Closed-form bounds for benzocyclooctatetraene in the Hubbard model

The molecule is C₁₂H₁₀, with the SMILES C1=CC=Cc2ccccc2C=C1. Its 12 carbons, numbered in that order, have one π orbital each, and the 13 bonds are 1–2–…–12, 1–12 and 5–10. The Hamiltonian is H = −t Σ hᵢⱼ + U Σ nᵢ↑nᵢ↓, where hᵢⱼ = Σσ (c†ᵢσ cⱼσ + h.c.) hops along a bond. Here t = 1 and U = 8, so energies are in units of t.

We bracket E₀, the lowest energy of this finite lattice model with 12 π electrons, from the bond graph and its spectrum. Working figures are rounded, while bounds come from interval arithmetic.

Bounds are rounded outwards (lower ones down, upper ones up), and working figures to the nearest. Gaps and percentages come from the printed bounds, and a percentage after “at least” is rounded down.

The graph is bipartite, with the six atoms 1, 3, 5, 7, 9 and 11 on one sublattice and six on the other, so by Lieb's theorem the ground state has spin 0. Its adjacency matrix A has no zero eigenvalues, and the eigenvalues are ±x, where y = x² solves y⁶ − 13y⁵ + 62y⁴ − 136y³ + 137y² − 51y + 1 = 0. So x = 2.2831, 1.7519, 1.5140, 1.2514, 0.9164 and 0.1440. Dropping the repulsion gives E₀ ≥ −2Σx ≥ −15.722.

At half filling the repulsion equals 4Σ(nᵢ − 1)². Shared equally among each atom's bonds, it leaves 13 dimers, whose lowest states are singlets at w/2 − √(w²/4 + 4), with w the mean of 8/degree over the two ends.

degrees | bonds | w | energy ≥
2 and 2 | 8 | 4 | −0.8285
2 and 3 | 4 | 10/3 | −0.9368
3 and 3 | 1 | 8/3 | −1.0704

These add up to −11.4456. Give each atom all of its repulsion and half of each hop. Its d neighbours act as one orbital with hopping √d/2, so that star's lowest energy is 2 − √(4 + d). With 10 of degree 2 and two of degree 3, E₀ ≥ −10×0.4495 − 2×0.6458 = −5.7866.

Langer and Mattis's bound splits H − 24 by spin, into two copies of Tσ + 2Σsᵢ(nᵢσ − ½), where Tσ is one spin's hopping and sᵢ = 2nᵢ,−σ − 1 = ±1 is conserved. With s the diagonal matrix of those signs, each is at least −½tr√(A² + 4 − 2(As + sA)). Changing sign on one sublattice reverses only the last term, so by concavity it can be dropped:
E₀ ≥ 24 − tr√(A² + 4) ≈ 24 − 2(3.0352 + 2.6588 + 2.5084 + 2.3592 + 2.2000 + 2.0052) = −5.5336, and the certified bound is E₀ ≥ −5.534.

For upper bounds, let the two spins fill the negative levels of −A with opposite staggered potentials ±Δ. At Δ = 3.7, with ω = √(x² + Δ²), each eigenvalue ±x contributes −x²/ω to the hopping energy and Δ/ω to the total staggered moment.

x | eigenvalues | ω | x²/ω | Δ/ω
2.2831 | 2 | 4.3477 | 1.1989 | 0.8510
1.7519 | 2 | 4.0938 | 0.7497 | 0.9038
1.5140 | 2 | 3.9978 | 0.5734 | 0.9255
1.2514 | 2 | 3.9059 | 0.4009 | 0.9473
0.9164 | 2 | 3.8118 | 0.2203 | 0.9707
0.1440 | 2 | 3.7028 | 0.0056 | 0.9992

The hopping energy is −6.2976, and the moment per atom is m = 0.93292. Each atom's double occupancy is (1 − mᵢ²)/4, and uneven moments only lower the total, so this spin-density wave's repulsion is at most 24(1 − m²) ≈ 3.1118, and E₀ ≤ −3.185.

A product of singlets puts the six-electron ground state on the hexagon {5, 6, 7, 8, 9, 10} (at most −2.0481) and the two-electron one on 1–2, 3–4 and 11–12 (4 − √20 = −0.4721 each). The other four bonds average to zero, so E₀ ≤ −3.464.

With the product of singlets, −5.534 ≤ E₀ ≤ −3.464, a gap of 60% of that state's binding energy from separate atoms. A Lanczos vector over 853,776 determinants reaches −4.203, so at least 35% of that gap is on the upper side. The ground state is also a trial state at any other U′, with energy E₀ + (U′ − 8)D, where D = Σ⟨nᵢ↑nᵢ↓⟩. Langer and Mattis's bound is −8.586 at U′ = 4 and −2.777 at U′ = 18, so (−2.777 + 4.203)/10 ≤ D ≤ (−4.203 + 8.586)/4. The mean double occupancy D/12 therefore lies between 0.011 and 0.092.